Lattice gas on the breathing pyrochlore lattice, with a hard core, V₂, V₃, V₄ and V₄′

The infinite breathing pyrochlore lattice has sites (0,0,0), (2,2,0), (2,0,2), (0,2,2), repeated with periods (5,5,0), (5,0,5) and (0,5,5), with metric R² = x² + y² + z². Each site has an occupation n = 0 or 1, and H = Σ V nᵢnⱼ, counting each pair once, with couplings labelled by symmetry class. No two particles may form a pair of class 1.

class | R² | example | pairs per site
1 | 8 | (0,0,0) to (2,2,0) | 3/2
2 | 18 | (−3,−3,0) to (0,0,0) | 3/2
3 | 38 | (0,0,0) to (5,−3,2) | 6
4 | 50 | (0,0,0) to (−5,5,0) | 3
4′ | 50 | (0,0,0) to (5,5,0) | 3

Bound the least energy per site E₀ at each density θ from 0 to close packing, for (V₂, V₃, V₄, V₄′) = (2, 1, 1, −1), (10, 2, −1, 1), (12, 5, 4, 1) and (4, 1, 1, 1).

With spatial averages θ = ⟨n⟩ and P = ⟨nᵢnⱼ⟩, the energy per site is E = (3/2)V₂P₂ + 6V₃P₃ + 3V₄P₄ + 3V₄′P₄′. An inequality that holds in every state of a small cluster can be averaged over all the cluster's symmetry images. That makes it a linear constraint on these moments in any configuration, periodic or not. Below, a, b, c, … are the values on a cluster's sites, in order, and brackets give the classes of their pairs. Coexisting domains of two structures attain the chord between their points (θ, E). Kanamori's method proves a chord to be E₀ by writing E minus the chord as a sum of nonnegative terms.

For (2, 1, 1, −1), E = 3P₂ + 6P₃ + 3P₄ − 3P₄′. A search of periodic cells suggests these structures, with moments (θ, P₂, P₃, P₄, P₄′):
I: the empty lattice; (0, 0, 0, 0, 0); E = 0
II: particles only at (0,0,0), (5,5,0), (−8,0,2), (−13,5,2), with periods (5,0,5), (0,10,0), (15,0,−15) (24-site cell, space group Pnn2); (1/6, 0, 0, 1/18, 1/9); E = −1/6
III: particles only where x − z ≡ 3 mod 5 (4-site cell, space group R3m); (1/4, 0, 0, 1/4, 1/4); E = 0

On the regular tetrahedron a (0,0,0), b (−5,5,0), c (−5,0,5), d (0,5,5) [ab, ac, bc in class 4; ad, bd, cd in 4′], the integer N = a+b+c−d has ⟨N⟩ = 2θ and ⟨N²⟩ = 4θ + 6P₄ − 6P₄′, so N(N−1) ≥ 0 gives L₁ = θ + 3P₄ − 3P₄′ ≥ 0.
Chord I–II is exact, as E + θ = L₁ + 3P₂ + 6P₃ ≥ 0.
On the 10-site cluster a (0,−5,−5), b (5,0,−5), c (7,0,−3), d (5,2,−3), e (5,−5,0), f (7,−3,0), g (0,0,0), k (2,2,0), l (5,−3,2), m (2,0,2), add these lines, whose means follow the arrows:
  2a − (c + d + f + k + l + m) → −4θ
  cf + dk + lm → 3P₂
  bf + bk + ce + ck + cl + df + dg + dm + em + fm + gl + kl → 12P₃
  be + bg + cm + dl + eg + fk → 6P₄
  −2(ab + ae + ag) → −6P₄′
Over 128 allowed states the least sum is −1, so L₂ = 1 − 4θ + 3P₂ + 12P₃ + 6P₄ − 6P₄′ ≥ 0.
Chord II–III is exact, as E − (2θ − 1/2) = (1/2)L₂ + (3/2)P₂ ≥ 0.
On the regular tetrahedron a (0,0,0), b (2,2,0), c (2,0,2), d (0,2,2) [all pairs excluded], only one particle fits, so L₃ = 1 − 4θ ≥ 0.
Also 1/4 − θ = (1/4)L₃, so III is close-packed.

So at chemical potential μ the ground state has θ = 1/6 for −1 < μ < 2. A linear program at fixed θ also bounds E₀, starting from the range that the one-site moment leaves each term alone (Fréchet's inequalities). The table gives its bound at the θ of II and III as larger clusters are admitted, and the worst gap there, relative to |E| = 1/6 of II.

θ | 1/6 | 1/4 | gap
each term alone (Fréchet) | −1/2 | −3/4 | 450%
plus L on ≤ 4 sites | −1/6 | −1/4 | 150%
plus L on ≤ 10 sites | −1/6 | 0 | 0

For (10, 2, −1, 1), E = 15P₂ + 12P₃ − 3P₄ + 3P₄′. The candidates are:
I: θ = 0, E = 0
IV: particles only where x + y − z ≡ 4 mod 20 (8-site cell, space group R3m); (1/8, 0, 0, 1/8, 0); E = −3/8
III: θ = 1/4, E = 0

On (0,0,0), (−5,5,0) [in class 4], L₄ = ⟨b(1−a)⟩ = θ − P₄ ≥ 0.
Chord I–IV is exact, as E + 3θ = 3L₄ + 15P₂ + 12P₃ + 3P₄′ ≥ 0.
On a (−5,0,−5), b (−3,2,−5), c (0,−3,−3), d (−3,0,−3), e (−5,2,−3), f (−5,−5,0), g (−3,−3,0), k (0,0,0), l (2,2,0), m (−3,−5,2), o (−5,−3,2), p (2,0,2), r (0,2,2), add:
  −6(c + d + g + k) → −24θ
  6(cd + cg + ck + dg + dk + gk) → 36P₂
  3(ac + bc + cf + cl + cm + cp) + do + dr + eg + ek + gr + ko → 24P₃
  −2(eo + er + or) − 6(af + bl + mp) → −24P₄
  3(ak + bg + dm + dp + fk + gl) + 2(ce + co + cr) → 24P₄′
Over 250 allowed states the least sum is −6, so L₅ = 1 − 4θ + 6P₂ + 4P₃ − 4P₄ + 4P₄′ ≥ 0.
Chord IV–III is exact, as E − (3θ − 3/4) = (3/4)L₅ + (21/2)P₂ + 9P₃ ≥ 0.
So θ = 1/8 for −3 < μ < 3.

For (12, 5, 4, 1), E = 18P₂ + 30P₃ + 12P₄ + 3P₄′. The candidates are:
I: θ = 0, E = 0
V: particles only at (0,7,−3), (0,0,0), (2,7,5), (−3,0,7), with periods (10,0,0), (5,15,0), (5,0,15) (36-site cell, space group C2); (1/9, 0, 0, 0, 0); E = 0
VI: particles only at (2,0,−8), (0,0,0), (−8,2,0), (5,5,0), (−3,7,0), (0,−3,7), (−5,2,7), (2,5,7), with periods (10,10,0), (10,−10,0), (5,0,15) (48-site cell, space group C2); (1/6, 0, 0, 0, 1/18); E = 1/6
VII: particles only where 5x + y + 3z ≡ 0, 18 mod 20 (8-site cell, space group Cc); (1/4, 0, 1/24, 1/12, 1/6); E = 11/4

Chord I–V is exact, as E = 18P₂ + 30P₃ + 12P₄ + 3P₄′ ≥ 0.
On a cluster of 22 sites, optimized weights (not listed), checked on all 16,000 allowed states, give L₆ = 16 − 130θ + 130P₂ + 222P₃ + 33P₄ + 116P₄′ ≥ 0.
Chord V–VI is not proved: E − (3θ − 24/65) = (3/130)L₆ + 15P₂ + (1617/65)P₃ + (1461/130)P₄ + (21/65)P₄′ ≥ 0 falls 7/195 short, at moments (8/65, 0, 0, 0, 0) for which no structure was found.
On a (0,−3,−3), b (5,2,−3), c (0,0,0), d (2,2,0), e (5,−3,2), f (2,0,2) [cd, cf, df excluded; ac, bd, ef in 2; ad, af, bc, bf, ce, de in 3; ab, ae, be in 4], N = a+b+c+d+e+f has ⟨N⟩ = 6θ and ⟨N²⟩ = 6θ + 6P₂ + 12P₃ + 6P₄, so (N−1)(N−2) ≥ 0 gives L₇ = 1 − 6θ + 3P₂ + 6P₃ + 3P₄ ≥ 0.
On a (0,−3,−3), b (−3,0,−3), c (−3,−3,0), d (0,0,0), e (2,2,0), f (2,0,2), g (0,2,2) [de, df, dg, ef, eg, fg excluded; ab, ac, ad, bc, bd, cd in 2; ae, af, be, bg, cf, cg in 3; ag, bf, ce in 4′], N = a+b+c+d+e+f+g has ⟨N⟩ = 7θ and ⟨N²⟩ = 7θ + 12P₂ + 12P₃ + 6P₄′, so (N−1)(N−2) ≥ 0 gives L₈ = 1 − 7θ + 6P₂ + 6P₃ + 3P₄′ ≥ 0.
Chord VI–VII is exact, as E − (31θ − 5) = 4L₇ + L₈ ≥ 0.
At θ = 1/4 the linear program's bound, with Fréchet's inequalities always kept, drops from 11/4 to 39/20 without L₇ and 455/192 without L₈. No other single L matters there.

For (4, 1, 1, 1), E = 6P₂ + 6P₃ + 3P₄ + 3P₄′. The candidates are:
I: θ = 0, E = 0
V: θ = 1/9, E = 0
VI: θ = 1/6, E = 1/6
VIII: particles only at (5,2,−3), (0,0,0), (−3,5,2), (2,−3,5), with periods (10,0,0), (0,10,0), (0,0,10) (16-site cell, space group P2₁3); (1/4, 0, 1/8, 0, 0); E = 3/4

Chord I–V is exact, as E = 6P₂ + 6P₃ + 3P₄ + 3P₄′ ≥ 0.
Chord V–VI is not proved: E − (3θ − 24/65) = (3/130)L₆ + 3P₂ + (57/65)P₃ + (291/130)P₄ + (21/65)P₄′ ≥ 0 falls 7/195 short, at moments (8/65, 0, 0, 0, 0) for which no structure was found.
Chord VI–VIII is exact, as E − (7θ − 1) = L₈ + 3P₄ ≥ 0.
At θ = 1/4 the linear program's bound drops from 3/4 to 1/2 without L₈. No other single L matters there.

The searches whose results were kept took 2 s.